Glauber dynamics of a lattice gas on the stack of honeycomb layers

Every site of the stack of honeycomb layers (each site has 3 in-plane bonds and 2 interlayer bonds) has a particle (●) or none (○). A configuration's weight has a factor 1/2 per in-plane bond with both ends occupied, 0 per interlayer bond with both ends occupied and 1/4 per particle. At rate 1 each site is redrawn given the rest. Bound the generator's least nonzero decay rate Δ, for all large periodic systems whose sides are multiples of 6 cells.

All bounds and ranges are rounded outwards (lower limits down, upper ones up). The percentage width comes from the printed bounds.

Dobrushin's bound. A one-site difference between two coupled copies heals at rate 1. It spreads to a neighbour no faster than its influence, the total variation by which it changes that neighbour's law. So Δ ≥ 1 − Σ influence. Throughout, outside neighbours are treated as independent, even if shared or adjacent, which only adds cases. A site's law, as one neighbour (the partner) changes, with one row for each value of its odds:
other neighbours | odds ●:○ without the partner | P(●) if the partner is ●, ○ | influence
in-plane bond:
in-plane ●●, interlayer ●● | 0:1 | 0, 0 | 0
in-plane ●●, interlayer ○○ | 1:16 | 1/33, 1/17 | 16/561
in-plane ●○, interlayer ○○ | 1:8 | 1/17, 1/9 | 8/153
in-plane ○○, interlayer ○○ | 1:4 | 1/9, 1/5 | 4/45
interlayer bond:
in-plane ●●●, interlayer ● | 0:1 | 0, 0 | 0
in-plane ●●●, interlayer ○ | 1:32 | 0, 1/33 | 1/33
in-plane ●●○, interlayer ○ | 1:16 | 0, 1/17 | 1/17
in-plane ●○○, interlayer ○ | 1:8 | 0, 1/9 | 1/9
in-plane ○○○, interlayer ○ | 1:4 | 0, 1/5 | 1/5
Here 1 − (3·4/45 + 2·1/5) gives Δ ≥ 1/3.

Pairs. Minus the generator is a sum H of projectors hₓ = 1 − (conditional average over site x), which commute unless adjacent, so H² ≥ H + Σ{h,h′} over bonds. Also {h,h′} ≥ −c(h + h′), with c the two sites' maximal correlation given the rest. The largest distinct values:
bond | their odds without each other | joint weights | c²
in-plane | 1:4, 1:4 | [[1,8], [8,32]] | 32²/(9·40·9·40) = 16/2025
interlayer | 1:4, 1:4 | [[0,1], [1,4]] | 1²/(1·5·1·5) = 1/25
So the largest c on each bond equals the largest influence, and this gains nothing on Dobrushin.

The coefficient of h may depend on the other sites, which h leaves alone. An exact check shows {h,h′} + ah + a′h′ ≥ 0 with these a, listed by the site's odds without its partner, for partner ●, ○ (a dash where h vanishes):
interlayer bond: 1:32 → –, 0.04; 1:16 → –, 0.06; 1:8 → –, 0.12; 1:4 → –, 0.21
in-plane bond: 1:16 → 0.18, 0.03; 1:8 → 0.23, 0.05; 1:4 → 0.29, 0.07
Over its bonds, a site's a add up to 2·0.04 + 3·0.18 = 0.62 amid in-plane ●●●, interlayer ○○; 2·0.06 + 0.03 + 2·0.23 = 0.61 amid in-plane ●●○, interlayer ○○; 2·0.12 + 2·0.05 + 0.29 = 0.63 amid in-plane ●○○, interlayer ○○; 2·0.21 + 3·0.07 = 0.63 amid in-plane ○○○, interlayer ○○. The largest possible sum is 0.63, so Δ ≥ 0.37.

Clusters. A semidefinite program shares the products in H² among the bonds and the connected sets of k sites, so that each set's Σb{h,h′} + Σah is ≥ 0 for every boundary. Then Δ ≥ 1 − Σa, summed over the sets that contain a site.
k | shapes | boundary cases | Δ ≥ (each a constant) | Δ ≥ (each a depends on the neighbours) | unknowns in the latter | seconds
2 | 2 | 23 | 0.333 | 0.413 | 10 | 0.04
3 | 3 | 191 | 0.394 | 0.456 | 53 | 0.2
4 | 10 | 1656 | 0.437 | 0.486 | 187 | 5
Without the positive products of non-neighbours, k = 4 gives 0.435.

Upper bound. Δ ≤ ⟨H²⟩/⟨H⟩ for any test function. Take Σεₓuₓ, with u = 1, 0 on ●, ○ and ε alternating in sign. With dₓ = hₓuₓ, the ratio is 1 + 2Σ_bonds Re(ε*ε′)⟨dd′⟩/Σ_sites |ε|²⟨d²⟩. Each average lies between its extremes over all boundary conditions of a surrounding patch:
patch | ⟨d²⟩ | ⟨dd′⟩ in-plane | ⟨dd′⟩ interlayer | Δ ≤
10 sites (0.03 s) | 0.086 to 0.156 | 0.0046 to 0.0133 | 0.012 to 0.0267 | 0.758
14 sites (0.05 s) | 0.086 to 0.15 | 0.0046 to 0.0129 | 0.012 to 0.0249 | 0.748
20 sites (0.8 s) | 0.086 to 0.112 | 0.0046 to 0.0122 | 0.012 to 0.0226 | 0.663
Per cell, the last is 1 + (−6·0.0046 − 4·0.012)/(2·0.112). So 0.486 ≤ Δ ≤ 0.663, a width of 27% of the upper bound.